Weighted cluster bounds for the two-orbital Kanamori model on the square lattice at n = 2

Spin-½ electrons move on an infinite two-dimensional lattice. Each site i also has a second orbital, labelled i′. The bond vectors, in the lattice basis, are (1,0), (0,1). Each site has four bonds.

  H = Σ_bonds [−t T_ij − t′ T_i′j′] + Σ_sites [(U/2) q_i² + (U₂/2) q_i′² + ε′ q_i′ + U′ q_i q_i′ − J_H(2 S_i·S_i′ + (1/2) q_i q_i′ − P_ii′)],

with T_ij = Σ_σ (c†_iσ c_jσ + h.c.), q_i = n_i − 1, S_i the spin at i and P_ij = c†_i↑ c†_i↓ c_j↓ c_j↑ + h.c. Here t = 1, t′ = 0.5, U = 6, U₂ = 6, ε′ = 2, U′ = 4.8 and J_H = 0.6. There are n = 2 electrons per site, and e is the ground-state energy per site. How well do clusters of 2 to 4 sites bound e from below?

Bounds are rounded outwards (lower ones down, upper ones up), and levels are rounded down unless marked “about”. Unless stated otherwise, gaps and percentages come from the printed numbers.

Single bonds. Sharing each site's terms equally among its bonds writes H as a sum of two-site operators h.
  2 per cell: h = −T_12 − 0.5 T_1′2′ + 0.75(q_1² + q_1′² + q_2² + q_2′²) + 1.125(q_1 q_1′ + q_2 q_2′) − 0.3(S_1·S_1′ + S_2·S_2′) + 0.15(P_11′ + P_22′) + 0.5(q_1′ + q_2′). With N = 0 to 8 electrons the lowest levels are 4.25, 1.375, −0.8882, −1.7498, −1.9886, −0.8246, 2.525 − 0.075√449 ≥ 0.9357, 3.375 and 6.25.
A bond holds N = 4 on average, and that level lies on the levels' lower convex hull, so e ≥ 2 × [−1.9886] = −3.9772.

Upper bounds come from trial states. Uncorrelated sites, filled at random so as to minimize just the on-site terms, have energy about −0.5881. A Hartree–Fock state in a doubled cell (local spins up to 0.34 per orbital, hardly any net spin) gives e ≤ −1.0013. Separate strips holding 4/5 of the bonds, in matrix-product states of bond dimension 120, give e ≤ −0.9812. A gap is the distance from a lower bound to −1.0013, relative to the energy −0.5881 + 1.0013 = 0.4132 gained over the uncorrelated sites.

Anderson's clusters. Averaging a ground state over the lattice's symmetries keeps its energy and gives equivalent terms equal means. So if a cluster operator h has the same total coefficient, for each type of term, as one cell of H − μ Σ (q_i + q_i′), then e = ⟨h⟩, which is at least the lowest level λ of h over all sectors of particle number and Sᶻ. Each bound has its own best μ, and a cluster's means refer to a mixture of the lowest states of h with the right density. The table gives the lower bound on e when each total is shared equally, and when the shares are optimized. Sites are named by position, so 10 is the site at (1,0).
row | sites | shape | bonds | largest sector | equal weights | optimized | gap | seconds
(a) | 00 01 10 | path | 2 | 400 | −2.8567 | −2.6211 | 392% | 0.3
(b) | 00 01 10 11 | 4-ring | 4 | 4900 | −2.0134 | −2.0134 | 245% | 2
(c) | 00 01 02 11 | star | 3 | 4900 | −2.4424 | −2.0346 | 250% | 13

Number the sites as listed, from 1. Row (a) has bonds 12 13. In its certificate, at μ = 0.73, h is the sum over rows of the coefficient times the average of the operators.
operators | equal share | mean at equal shares (uncertified) | optimized coefficient, rounded
q_i², total 3:
  q_1² | 1/3 | 0.41 | 1.99
  q_2², q_3² | 2/3 | 0.56 | 1.01
q_i′², total 3:
  q_1′² | 1/3 | 0.34 | 1.91
  q_2′², q_3′² | 2/3 | 0.53 | 1.09
q_i q_i′, total 4.5:
  q_1 q_1′ | 1/3 | −0.12 | 3.09
  q_2 q_2′, q_3 q_3′ | 2/3 | −0.37 | 1.41
S_i·S_i′, total −1.2:
  S_1·S_1′ | 1/3 | 0.04 | −0.94
  S_2·S_2′, S_3·S_3′ | 2/3 | 0.03 | −0.26
P_ii′, total 0.6:
  P_11′ | 1/3 | −0.03 | 0.49
  P_22′, P_33′ | 2/3 | −0.09 | 0.11
q_i′, total 1.27:
  q_1′ | 1/3 | −0.04 | 0.7
  q_2′, q_3′ | 2/3 | −0.47 | 0.57
q_i, total −0.73:
  q_1 | 1/3 | 0.03 | −0.84
  q_2, q_3 | 2/3 | 0.47 | 0.11
The terms that leave no choice add −2(T_12 + T_13)/2 − (T_1′2′ + T_1′3′)/2.
With 0, 1, 2, … electrons the lowest levels are about 9.96, 3.65, 0.21, −1.11, −2.07, −2.586, −2.621, −2.28, −1.37, 0.35, 2.41, 5.22, 11.04. The proved minimum gives e ≥ −2.6212. A separate certificate, not shown, has less rounded coefficients, and its own minimum over all particle numbers gives −2.6211. Equal weights let ⟨q_2⟩ exceed ⟨q_1⟩ by 0.44, and the optimum brings both to about 0.33.

Reweighting (a) gains 0.2356, or 13% of its gap at equal weights. By the unrounded bounds of separate runs, reweighting only q_i′ with q_i gives 61% of that gain, only q_i q_i′ gives 47%, only q_i² with q_i′² gives 26%, only P_ii′ gives 3% and only S_i·S_i′ gives under 1%. Reweighting all but q_i′ with q_i gives 71%, all but q_i q_i′ gives 75%, all but q_i² with q_i′² gives 71%, all but P_ii′ gives 95% and all but S_i·S_i′ gives 97%.

The gap 1.6198 of (a) splits among the terms of H by the difference of their uncertified means:
term | coefficient per site | mean in the bound | in the best trial state | part of the gap
T_ij | −2 | 1.19293 | 0.44564 | 1.495
T_i′j′ | −1 | 1.11726 | 0.31260 | 0.805
q_i² | 3 | 0.46878 | 0.35363 | −0.345
q_i′² | 3 | 0.42206 | 0.30017 | −0.366
q_i q_i′ | 4.5 | −0.23577 | −0.23464 | 0.005
S_i·S_i′ | −1.2 | 0.03958 | 0.14431 | −0.126
P_ii′ | 0.6 | −0.05331 | −0.10790 | −0.033
q_i′ | 2 | −0.32505 | −0.23252 | 0.185

Result: −2.0134 ≤ e ≤ −1.0013, a gap of 245%. The lower bound comes from row (b), by a separate certificate that is not shown.